Lower bounds from spin-reflection positivity for a 12-site piece of the square lattice in the Hubbard model

The sites, with one orbital each, lie on a square grid:

 1   2   3       4
 5       6   7   8
 9  10  11      12

The 12 nearest-neighbour bonds are 1–2–3, 6–7–8, 9–10–11, 1–5, 3–6, 4–8, 5–9, 6–11 and 8–12. The Hamiltonian is H = −t Σ hᵢⱼ + U Σ nᵢ↑nᵢ↓, where hᵢⱼ = Σσ (c†ᵢσ cⱼσ + h.c.) hops along a bond. Here t = 1 and U = 2, so energies are in units of t.

E(M) is the lowest energy of this finite lattice model with 12 electrons and Sᶻ = M, that is, with total spin at least M. We certify these energies and the spin gap.

Bounds are rounded outwards (lower ones down, upper ones up), unless marked ≈. Differences and percentages come from the printed numbers, and errors marked < are rounded up.

Sites 1, 3, 4, 7, 9, 11 and 12 form one sublattice, against five in the other, and we start from half the difference, M = 1. Exchange particles and holes for the down spins, with a sign on one sublattice. A state becomes a 792×792 matrix W, indexed by the occupations a of seven up electrons and b of seven down holes. H acts as L(W) = TW + WT + D∘W, where T is the spinless hopping, ∘ multiplies entries, and D(a, b) = 14 − 2a·b. The cross term is minus a Gram matrix.

Replacing a Hermitian W by |W| can't raise that term and changes no other, so some lowest state has W₀ ⪰ 0 (Lieb). If W ≻ 0 and L(W) ⪰ eW, then E(1) tr(W₀W) = tr(W₀L(W)) ≥ e tr(W₀W). This matrix form of Barta's bound needs only 792×792 factorizations for 627,264 amplitudes. The one-electron levels are ±2.158, ±1.792, ±1.414 (twice), ±0.366 and 0 (twice). W = 1 has L(W) = 2T, so the lowest seven give e ≈ 2×(−7.144) = −14.288. The best determinant found gives −8.98586 and a converged Lanczos vector −9.57982. Errors below are measured from the latter, as shares of the correlation energy between the two, 0.59396.

The matrix exp(−βT) is a projected spin-density-wave state, and multiplying its entries by exp(−gD), a Gutzwiller factor, keeps it positive. With tr W² = 1 and δ = 10⁻⁷ added to the diagonal, the largest e and the Rayleigh quotient bracket E(1) (a dash is below −100):

β | g = 0 | g = 0.05 | g = 0.1 | g = 0.2 | g = 0.3
0.3 | [−11.5, −5.9] | [−11.6, −5.5] | [−11.8, −5.1] | [−12.2, −4.4] | [−12.5, −3.7]
0.5 | [−10.51, −7.7] | [−10.7, −7.5] | [−10.9, −7.1] | [−11.3, −6.4] | [−11.7, −5.6]
0.7 | [−22, −8.60] | [−10.7, −8.5] | [−10.34, −8.3] | [−10.8, −7.7] | [−11.2, −6.9]
1.5 | [–, −8.93] | [−46, −9.18] | [−20, −9.33] | [−10.06, −9.31] | [−10.33, −8.92]
3 | [–, −8.76] | [−60, −9.08] | [−31, −9.31] | [−20, −9.46] | [−16.5, −9.23]
10 | [–, −8.67] | [–, −9.00] | [−67, −9.24] | [−48, −9.42] | [−47, −9.23]

The best lower bound here, at β = 1.5 and g = 0.2, errs by 81%, and the best upper bound, at β = 3 and g = 0.2, by 20%. The latter state's own lower bound is worse than that of W = 1. Lanczos vectors grown from W = 1 needn't be positive, so δ is tuned for their lower bounds.

steps | least eigenvalue of W | δ | E(1) ≥ | error | E(1) ≤ | error
4 | −0.03 | 0.1 | −11.71 | 359% | −7.649 | 325%
8 | −0.009 | 0.03 | −10.22 | 108% | −9.336 | 41%
12 | −0.01 | 0.3 | −11.64 | 347% | −9.503 | 13%
16 | −0.005 | 0.1 | −11.74 | 364% | −9.569 | 1.8%
24 | −2×10⁻⁴ | 0.01 | −11.16 | 266% | −9.57960 | 0.037%
32 | −4×10⁻⁶ | 3×10⁻⁵ | −9.643 | 11% | −9.57982 | <0.002%

After 87 Lanczos steps, W's eigenvalues begin 0.890, 0.209, 0.188, 0.165 and 0.128, and seven of the 792 are below 10⁻⁷. With δ = 10⁻⁹ it proves −9.57983 ≤ E(1) ≤ −9.57982, in 3.9 s. Other sectors go the same way.

M | size of W | free electrons | E(M) ≥ | E(M) ≤ | E(M) − E(M − 1)
0 | 924 | −14.288 | −9.5799 | −9.5798 | –
1 | 792 | −14.288 | −9.5799 | −9.5798 | [−0.0001, 0.0001]
2 | 495 | −13.556 | −9.1101 | −9.1100 | [0.4697, 0.4699]
3 | 220 | −10.728 | −7.2165 | −7.2163 | [1.8935, 1.8938]
4 | 66 | −7.900 | −5.1487 | −5.1486 | [2.0676, 2.0679]
5 | 12 | −4.316 | −2.8119 | −2.8118 | [2.3367, 2.3369]
6 | 1 | 0.000 | 0.0000 | 0.0000 | [2.8118, 2.8119]

So E(1) belongs to a triplet, no state lies more than 0.0001 below it, and the lowest state of higher spin is 0.4697 to 0.4699 above it, against 0.732 for free electrons.